Ising model on the honeycomb lattice: how to share the energy among clusters

The infinite honeycomb lattice consists of the integer points (x, y) with x − y not divisible by 3, with metric R² = x² + xy + y². Each site has a spin σ = ±1, and H = Σ J σᵢσⱼ, counting each pair once, with couplings labelled by symmetry class.

class | R² | example | pairs per site
1 | 1 | (1,0) to (0,1) | 3/2
3 | 4 | (−1,0) to (1,0) | 3/2
4 | 7 | (−2,0) to (0,1) | 3

Bound the ground-state energy per site, E₀, for (J₁, J₃, J₄) = (−2, 2, 1), (−3, 1, 1) and (−1, −1, 1).

With spatial averages C = ⟨σᵢσⱼ⟩, the energy per site is E = (3/2)J₁C₁ + (3/2)J₃C₃ + 3J₄C₄. If a cluster's energy ε averages to E over its symmetry images, then E₀ ≥ min ε. Equal shares divide each coefficient by the number of such terms in the cluster. Optimized shares, from a linear program, move weight between terms that are congruent under the lattice's symmetries. Consistent marginals also allow differences of congruent products that are not in H, which average to zero too. Every bound is checked exactly on all states. The clusters need not be nested, and a site's letter also stands for its value.

sites | cluster | terms in C₁, C₃, C₄ | states up to symmetry
6 | a (1,−1), b (1,0), c (2,0), d (−1,1), e (0,1), f (0,2) | 5, 2, 2 | 24
8 | a (1,0), b (2,0), c (−1,1), d (0,1), e (2,1), f (3,1), g (0,2), k (1,2) | 8, 3, 4 | 88
10 | a (0,−1), b (1,−1), c (−1,0), d (1,0), e (2,0), f (−1,1), g (0,1), k (2,1), l (0,2), m (1,2) | 11, 6, 6 | 288
12 | a (0,−2), b (2,−2), c (0,−1), d (1,−1), e (−2,0), f (−1,0), g (1,0), k (2,0), l (−1,1), m (0,1), o (−2,2), p (0,2) | 12, 9, 12 | 430

The 6-site cluster can be checked by hand. The table below lists its states up to symmetry and a flip of all spins, with their sums of the terms in C₁, C₃, C₄, and their energies.
For (−2, 2, 1), equal shares for (C₁, C₃, C₄) are (−3/5, 3/2, 3/2), which gives ε₁ ≥ −39/5. Adding −(3/20)(ab + bc + de + ef) + (3/5)be + (3/2)(ac + df) − (3/4)(ae + bd + bf + ce), which averages to 0, gives ε₁′ ≥ −3.
For (−3, 1, 1), equal shares are (−9/10, 3/4, 3/2), which gives ε₂ ≥ −36/5. Adding (1/40)(ab + bc + de + ef) − (1/10)be + (3/4)(ac + df) − (3/8)(ae + bd + bf + ce), which averages to 0, gives ε₂′ ≥ −4.
For (−1, −1, 1), equal shares are (−3/10, −3/4, 3/2), which gives ε₃ ≥ −24/5. Adding −(3/40)(ab + bc + de + ef) + (3/10)be − (1/4)(ac + df) + (1/8)(ae + bd + bf + ce), which averages to 0, gives ε₃′ ≥ −4.

abcdef | sums of its terms | 10ε₁ | ε₁′ | 20ε₂ | 2ε₂′ | 20ε₃ | 2ε₃′
++++++ | 5, 2, 2 | 30 | 3 | 0 | 0 | 0 | 0
+++++− | 3, 0, 0 | −18 | −3 | −54 | −7 | −18 | −1
++++−+ | −1, 2, 2 | 66 | 9 | 108 | 14 | 36 | 2
++++−− | 1, 0, 0 | −6 | 0 | −18 | 0 | −6 | −2
+++−+− | 1, −2, −2 | −66 | −3 | −108 | −8 | −36 | −4
+++−−− | 3, −2, −2 | −78 | −3 | −144 | −8 | −48 | −8
++−++− | 1, 2, −2 | −6 | −3 | −48 | −8 | −96 | −8
++−+−+ | −3, 0, 0 | 18 | 0 | 54 | 4 | 18 | 2
++−+−− | −1, 2, −2 | 6 | −3 | −12 | −4 | −84 | −8
++−−++ | 1, −2, 2 | −6 | −3 | 12 | −2 | 84 | 10
++−−+− | −1, 0, 0 | 6 | 3 | 18 | 3 | 6 | 1
++−−−+ | −1, −2, 2 | 6 | −3 | 48 | 2 | 96 | 10
+−++−+ | −3, 2, 2 | 78 | 15 | 144 | 20 | 48 | 4
+−+−+− | −5, −2, −2 | −30 | −3 | 0 | 0 | 0 | 0

For (−2, 2, 1), take σ = −1 only where x − y ≡ 2 mod 3 (2-site cell). Its moments (C₁, C₃, C₄) are (−1, −1, −1), so E₀ ≤ −3. The table gives a lowest state of each cluster under equal shares, and its lower bounds. Gaps, in brackets, are relative to the ordering energy (a uniformly random configuration’s energy minus this one’s), 3.

sites | lowest state | equal | optimized | marginals
6 | +++−−− | −39/5 (160%) | −7 (133%) | −3
8 | +−++−−+− | −15/2 (150%) | −5 (67%) | −9/2 (50%)
10 | +++−+−−+−+ | −53/11 (61%) | −27/7 (29%) | −3
12 | +−++−+−+−−+− | −4 (33%) | −11/3 (22%) | −3

So E₀ = −3. On 6 sites equal shares pick +++−−−, which, averaged over the cluster's symmetries, gives ⟨be⟩ = −1 but ⟨ab⟩ = 1, although these are congruent. On 6 sites optimized shares still allow +++−+− (2/3) and +++−−− (1/3), which give ⟨ae⟩ = −1/3 but ⟨ac⟩ = 1.

For (−3, 1, 1), take σ = −1 only where 4x − y ≡ 1, 2, 5, 7, 10, 11, 16, 20 mod 24 (16-site cell). Its moments are (1/2, −1/6, −1/3), so E₀ ≤ −7/2. Gaps, in brackets, are relative to the ordering energy, 7/2. An entry “same” repeats the bound to its left.

sites | lowest state | equal | optimized | marginals
6 | +++−−− | −36/5 (106%) | −6 (71%) | −4 (14%)
8 | +−++−−+− | −27/4 (93%) | −9/2 (29%) | same
10 | ++++−++−−− | −59/11 (53%) | −4 (14%) | −18/5 (2.9%)
12 | ++++++−−−−−− | −25/6 (19%) | −18/5 (2.9%) | same

So −18/5 ≤ E₀ ≤ −7/2.

For (−1, −1, 1), take σ = −1 only at (0,−1), (1,−1), (−1,0), (1,0), (4,0), (5,0), (−1,1), (0,1), with periods (3,3), (−3,6) (18-site 3×3 cell). Its moments are (7/27, 7/27, −13/27), so E₀ ≤ −20/9. Gaps, in brackets, are relative to the ordering energy, 20/9.

sites | lowest state | equal | optimized | marginals
6 | ++−++− | −24/5 (116%) | −9/2 (103%) | −4 (80%)
8 | ++−++−++ | −21/4 (136%) | −4 (80%) | −7/3 (5.0%)
10 | ++++−++−−− | −49/11 (100.5%) | −4 (80%) | −30/13 (3.8%)
12 | ++−−+−−+−−++ | −9/2 (103%) | −36/13 (25%) | −30/13 (3.8%)

So −30/13 ≤ E₀ ≤ −20/9.

The linear programs for the two largest clusters took 0.1 s on 10 sites and 0.2 s on 12 sites.